Closed-walk bounds for the Γ-matrix Kitaev model on a partly diamond-decorated hyperhoneycomb lattice, K = (1, 1, 1)

Spins 3/2, each with five anticommuting Hermitian matrices Γ that square to 1, sit on the infinite hyperhoneycomb lattice with each bond of one kind replaced by a bonded pair of sites, each joined to both its ends. Its 3D cell has eight sites (A1 to A4, B1 to B4), and A2(0,1,0) is A2 shifted by (0,1,0) cells. Each cell's 14 bonds form three symmetry classes:
class 1, K₁ = 1: A1–B3, A1–B4, A2–B1, A2–B2, A3–B1, A3–B2, A4–B3, A4–B4 (making squares)
class 2, K₂ = 1: B1–B2, B3–B4 (making dimers)
class 3, K₃ = 1: A1–A2, A1–A2(0,1,0), A3–A4(0,0,−1), A3–A4(1,0,−1) (original bonds, making chains)
A site uses a different Γ for each of its bonds in H = Σ K ΓᵢΓⱼ. Bound the ground-state energy per site, e, without assuming a flux sector.

Bounds are rounded outwards (lower ones down, upper ones up), and any percentage after “over” down. Gaps come from the printed bounds.

Kitaev's mapping turns H into free Majorana fermions with conserved bond signs uᵢⱼ = −uⱼᵢ = ±1. For the best signs, e = −⟨|ε|⟩/2, averaged over the eigenvalues ε of Mᵢⱼ = iKuᵢⱼ. Row sums show |ε| ≤ 4. The moments μₙ = ⟨εⁿ⟩ count closed walks, and odd loops cancel against their reverses. Let w₁ be the mean product of iu around these loops, from −1 (π flux) to 1:
w₁: A1–B3–A4–B4, two squares a cell
With ΣK² = 4 at A1 and 3 at B1,
  μ₂ = 7/2
  μ₄ = 43/2 + 2w₁
  μ₆ = 307/2 + 27w₁
  μ₈ = 2367/2 + 300w₁

Cauchy–Schwarz gives e ≥ −√μ₂/2 ≥ −0.9355. An even polynomial that touches t = |ε| from above at 1 and 5/2 uses more:
  1475 + 2211t² − 272t⁴ + 16t⁶ − 3430t = (t − 1)²(2t − 5)²(59 + 28t + 4t²) ≥ 0.
Averaging gives 3430⟨|ε|⟩ ≤ 11643/2 − 112w₁, which is at most 11867/2, at w₁ = −1. So e ≥ −11867/13720 > −0.8650.

For a trial sector, take u = 1 along each bond as listed, but −1 on A3–B2, A4–B4 and A1–A2, repeated in every cell. Then w₁ = −1, and this sector has μ₄ = 39/2 and μ₆ = 253/2. Hölder's inequality gives e ≤ −√(μ₂³/μ₄)/2 ≤ −0.7414, and polynomials under |ε| of degree 8, 12, 16 and 32 give −0.8064, −0.8238, −0.8316 and −0.8407. An uncertified band sum is −0.8426.

Any even polynomial above |ε| on [0, 4] bounds e from below once every loop is given its worst flux. A linear program picks one of each degree, and Sturm's theorem checks it. The last two columns describe the uncertified optimum, and like the gap they use the loop relations.
degree | loop types | e ≥ | with loop relations | relative gap to −0.8407 | touches at t | w₁
2 | 0 | −0.9355 | −0.9355 | 11% | 1.9 | –
4 | 1 | −0.9052 | −0.9052 | 7.7% | 1.7, 4.0 | −1
6 | 1 | −0.8630 | −0.8630 | 2.7% | 1.1, 2.6 | −1
8 | 1 | −0.8595 | −0.8595 | 2.2% | 1.1, 2.5, 4.0 | −1
10 | 2 | −0.8501 | −0.8501 | 1.1% | 0.8, 2.0, 2.8 | −1
12 | 3 | −0.8494 | −0.8491 | 1.0% | 0.8, 1.9, 2.7, 4.0 | −1
14 | 9 | −0.8473 | −0.8460 | 0.63% | 0.6, 1.6, 2.4, 2.8 | −1
16 | 35 | −0.8473 | −0.8457 | 0.59% | 0.6, 1.6, 2.3, 2.8, 4.0 | −1
18 | 71 | −0.8473 | −0.8445 | 0.45% | 0.5, 1.4, 2.0, 2.6, 2.9 | −1
The 914 loop relations at degree 18 are among the linear inequalities that follow when two loops' signs fix that of a third.

The best lower bound is the table's entry for degree 18 with loop relations, from a separate polynomial that isn't printed. So −0.8445 ≤ e ≤ −0.8407. At degree 18 with the loop relations, w₁ ≥ −0.85 would force e ≥ −0.8404, so over 92% of those squares have π flux.